A sum of squares for a periodic Anderson model on an infinite stub chain

The operator cᵢσ removes an electron of spin σ, with nᵢσ = c†ᵢσcᵢσ and nᵢ = nᵢ↑ + nᵢ↓. Summing over both spins, over sites 1, 2 and 3 and over the bonds 1–2, 1–3, 3–4, h = −Σ t(c†ᵢσcⱼσ + h.c.) + Σ U nᵢ↑nᵢ↓ + Σ ε nᵢ. The number of particles is free. H is the sum of h over all shifts of the site numbers by multiples of 3. Enclose the ground-state energy per cell, e₀, for
  (a) t = 1; U = 2 on site 1 and 0 elsewhere; ε = −1 on site 1 and 0 elsewhere
  (b) t = 3 on 1–3 and 1 elsewhere; U = 8 on site 1 and 0 elsewhere; ε = −4 on site 1 and 0 elsewhere

Bounds are rounded outwards (lower ones down, upper ones up). Percentages come from the rounded numbers as printed.

(a) The aim is to write the energy as a constant plus squares A†A, whose means cannot be negative. H is unchanged by complex conjugation, ↑ ↔ ↓ and shifts. Average the ground state over the group that these generate, and write ≃ between operators that then have equal means. Then h ≃ −2n₁↑ − 4c†₁↑c₂↑ − 4c†₁↑c₃↑ − 4c†₃↑c₄↑ + 2n₁↑n₁↓. Take
  A₁ = 4c₃↑ − 5c₄↑ + 4c₅↑ + 4c₆↑ − 2n₄↓c₄↑
    A₁†A₁ = 16n₃↑ + 25n₄↑ + 16n₅↑ + 16n₆↑ + 24n₄↑n₄↓ − (20c†₃↑c₄↑ − 16c†₃↑c₅↑ − 16c†₃↑c₆↑ + 20c†₄↑c₅↑ + 20c†₄↑c₆↑ − 16c†₅↑c₆↑ + 8n₄↓c†₃↑c₄↑ + 8n₄↓c†₄↑c₅↑ + 8n₄↓c†₄↑c₆↑ + h.c.) ≃ 25n₁↑ + 16n₂↑ + 32n₃↑ − 40c†₁↑c₂↑ − 40c†₁↑c₃↑ + 32c†₂↑c₃↑ − 40c†₃↑c₄↑ + 32c†₃↑c₅↑ + 32c†₃↑c₆↑ + 24n₁↑n₁↓ − 16n₁↑c†₁↓c₂↓ − 16n₁↑c†₁↓c₃↓ − 16n₄↑c†₃↓c₄↓
  A₂ = 4c†₃↑ + 7c†₄↑ + 4c†₅↑ + 4c†₆↑ − 2n₄↓c†₄↑
    A₂†A₂ = 97 − 16n₃↑ − 49n₄↑ − 24n₄↓ − 16n₅↑ − 16n₆↑ + 24n₄↑n₄↓ − (28c†₃↑c₄↑ + 16c†₃↑c₅↑ + 16c†₃↑c₆↑ + 28c†₄↑c₅↑ + 28c†₄↑c₆↑ + 16c†₅↑c₆↑ − 8n₄↓c†₃↑c₄↑ − 8n₄↓c†₄↑c₅↑ − 8n₄↓c†₄↑c₆↑ + h.c.) ≃ 97 − 73n₁↑ − 16n₂↑ − 32n₃↑ − 56c†₁↑c₂↑ − 56c†₁↑c₃↑ − 32c†₂↑c₃↑ − 56c†₃↑c₄↑ − 32c†₃↑c₅↑ − 32c†₃↑c₆↑ + 24n₁↑n₁↓ + 16n₁↑c†₁↓c₂↓ + 16n₁↑c†₁↓c₃↓ + 16n₄↑c†₃↓c₄↓
Let W = A₁†A₁ + A₂†A₂, and compare it with the energy term by term:
operator | coefficient in W | in 24h
c†₁↑c₂↑ | −40 − 56 = −96 | −96
c†₁↑c₃↑ | −40 − 56 = −96 | −96
c†₃↑c₄↑ | −40 − 56 = −96 | −96
n₁↑n₁↓ | 24 + 24 = 48 | 48
n₁↑ | 25 − 73 = −48 | −48
n₃↑ | 32 − 32 = 0 | 0
c†₃↑c₅↑ | 32 − 32 = 0 | 0
c†₃↑c₆↑ | 32 − 32 = 0 | 0
n₄↑c†₃↓c₄↓ | −16 + 16 = 0 | 0
n₂↑ | 16 − 16 = 0 | 0
c†₂↑c₃↑ | 32 − 32 = 0 | 0
n₁↑c†₁↓c₂↓ | −16 + 16 = 0 | 0
n₁↑c†₁↓c₃↓ | −16 + 16 = 0 | 0
1 | 97 | 0
So 24h ≃ W − 97. As ⟨W⟩ ≥ 0, e₀ ≥ −97/24 ≥ −4.0417.

For an upper bound, take the state (unnormalized; a ket lists its sites' occupations 0, ↑, ↓ or 2, and its own creation operators stand in the order of those sites, ↑ before ↓), repeated every three sites:
  6|200⟩ + 5|↑↓0⟩ + 5|↑0↓⟩ − 5|↓↑0⟩ − 5|↓0↑⟩ + 3|020⟩ + 3|0↑↓⟩ − 3|0↓↑⟩ + 3|002⟩ on sites 1, 2 and 3, with ⟨c†₁↑c₂↑⟩ = ⟨c†₁↓c₂↓⟩ = ⟨c†₁↑c₃↑⟩ = ⟨c†₁↓c₃↓⟩ = 15/43, ⟨n₁↑n₁↓⟩ = 9/43, ⟨n₁↑⟩ = ⟨n₁↓⟩ = 1/2
The blocks are created one after another. Between two of them, hopping has mean 0, and densities are independent. This gives −8·(15/43) = −120/43 from the hopping, 2·(9/43) = 18/43 from the interaction and −2·(1/2) = −1 from the site terms. So ⟨h⟩ = −145/43 ≤ −3.3720.

Hence −4.0417 ≤ e₀ ≤ −3.3720, a gap of 24% of the energy that the trial state gains by hopping (2.791). A ring of 6 sites gives −3.776 (uncertified).

(b) Average as before. Then h ≃ −8n₁↑ − 4c†₁↑c₂↑ − 12c†₁↑c₃↑ − 4c†₃↑c₄↑ + 8n₁↑n₁↓. Take
  A₁ = 3c₃↑ − 7c₄↑ + 3c₅↑ + 9c₆↑ − 6n₄↓c₄↑
    A₁†A₁ = 9n₃↑ + 49n₄↑ + 9n₅↑ + 81n₆↑ + 120n₄↑n₄↓ − (21c†₃↑c₄↑ − 9c†₃↑c₅↑ − 27c†₃↑c₆↑ + 21c†₄↑c₅↑ + 63c†₄↑c₆↑ − 27c†₅↑c₆↑ + 18n₄↓c†₃↑c₄↑ + 18n₄↓c†₄↑c₅↑ + 54n₄↓c†₄↑c₆↑ + h.c.) ≃ 49n₁↑ + 9n₂↑ + 90n₃↑ − 42c†₁↑c₂↑ − 126c†₁↑c₃↑ + 54c†₂↑c₃↑ − 42c†₃↑c₄↑ + 18c†₃↑c₅↑ + 54c†₃↑c₆↑ + 120n₁↑n₁↓ − 36n₁↑c†₁↓c₂↓ − 108n₁↑c†₁↓c₃↓ − 36n₄↑c†₃↓c₄↓
  A₂ = 3c†₃↑ + 13c†₄↑ + 3c†₅↑ + 9c†₆↑ − 6n₄↓c†₄↑
    A₂†A₂ = 268 − 9n₃↑ − 169n₄↑ − 120n₄↓ − 9n₅↑ − 81n₆↑ + 120n₄↑n₄↓ − (39c†₃↑c₄↑ + 9c†₃↑c₅↑ + 27c†₃↑c₆↑ + 39c†₄↑c₅↑ + 117c†₄↑c₆↑ + 27c†₅↑c₆↑ − 18n₄↓c†₃↑c₄↑ − 18n₄↓c†₄↑c₅↑ − 54n₄↓c†₄↑c₆↑ + h.c.) ≃ 268 − 289n₁↑ − 9n₂↑ − 90n₃↑ − 78c†₁↑c₂↑ − 234c†₁↑c₃↑ − 54c†₂↑c₃↑ − 78c†₃↑c₄↑ − 18c†₃↑c₅↑ − 54c†₃↑c₆↑ + 120n₁↑n₁↓ + 36n₁↑c†₁↓c₂↓ + 108n₁↑c†₁↓c₃↓ + 36n₄↑c†₃↓c₄↓
Let W = A₁†A₁ + A₂†A₂:
operator | in W | in 30h
c†₁↑c₂↑ | −42 − 78 = −120 | −120
c†₁↑c₃↑ | −126 − 234 = −360 | −360
c†₃↑c₄↑ | −42 − 78 = −120 | −120
n₁↑n₁↓ | 120 + 120 = 240 | 240
n₁↑ | 49 − 289 = −240 | −240
n₃↑ | 90 − 90 = 0 | 0
c†₃↑c₅↑ | 18 − 18 = 0 | 0
c†₃↑c₆↑ | 54 − 54 = 0 | 0
n₄↑c†₃↓c₄↓ | −36 + 36 = 0 | 0
n₂↑ | 9 − 9 = 0 | 0
c†₂↑c₃↑ | 54 − 54 = 0 | 0
n₁↑c†₁↓c₂↓ | −36 + 36 = 0 | 0
n₁↑c†₁↓c₃↓ | −108 + 108 = 0 | 0
1 | 268 | 0
So 30h ≃ W − 268. Thus e₀ ≥ −134/15 ≥ −8.9334.

For an upper bound, take the state, repeated every three sites:
  5|2↑0⟩ − 2|20↑⟩ − 2|↑20⟩ − 6|↑↑↓⟩ − |↑↓↑⟩ + 2|↑02⟩ + 7|↓↑↑⟩ − 2|02↑⟩ + 5|0↑2⟩ on sites 1, 2 and 3, with ⟨c†₁↑c₂↑⟩ = ⟨c†₁↓c₂↓⟩ = 13/76, ⟨c†₁↑c₃↑⟩ = ⟨c†₁↓c₃↓⟩ = 69/152, ⟨n₁↑n₁↓⟩ = 29/152, ⟨n₁↑⟩ = 37/76, ⟨n₁↓⟩ = 39/76
This gives −4·(13/76) − 12·(69/152) = −233/38 from the hopping, 8·(29/152) = 29/19 from the interaction and −4·(37/76) − 4·(39/76) = −4 from the site terms. So ⟨h⟩ = −327/38 ≤ −8.6052.

Hence −8.9334 ≤ e₀ ≤ −8.6052, a gap of 5.4% of the energy that the trial state gains by hopping (6.132). A ring of 6 sites gives −8.673.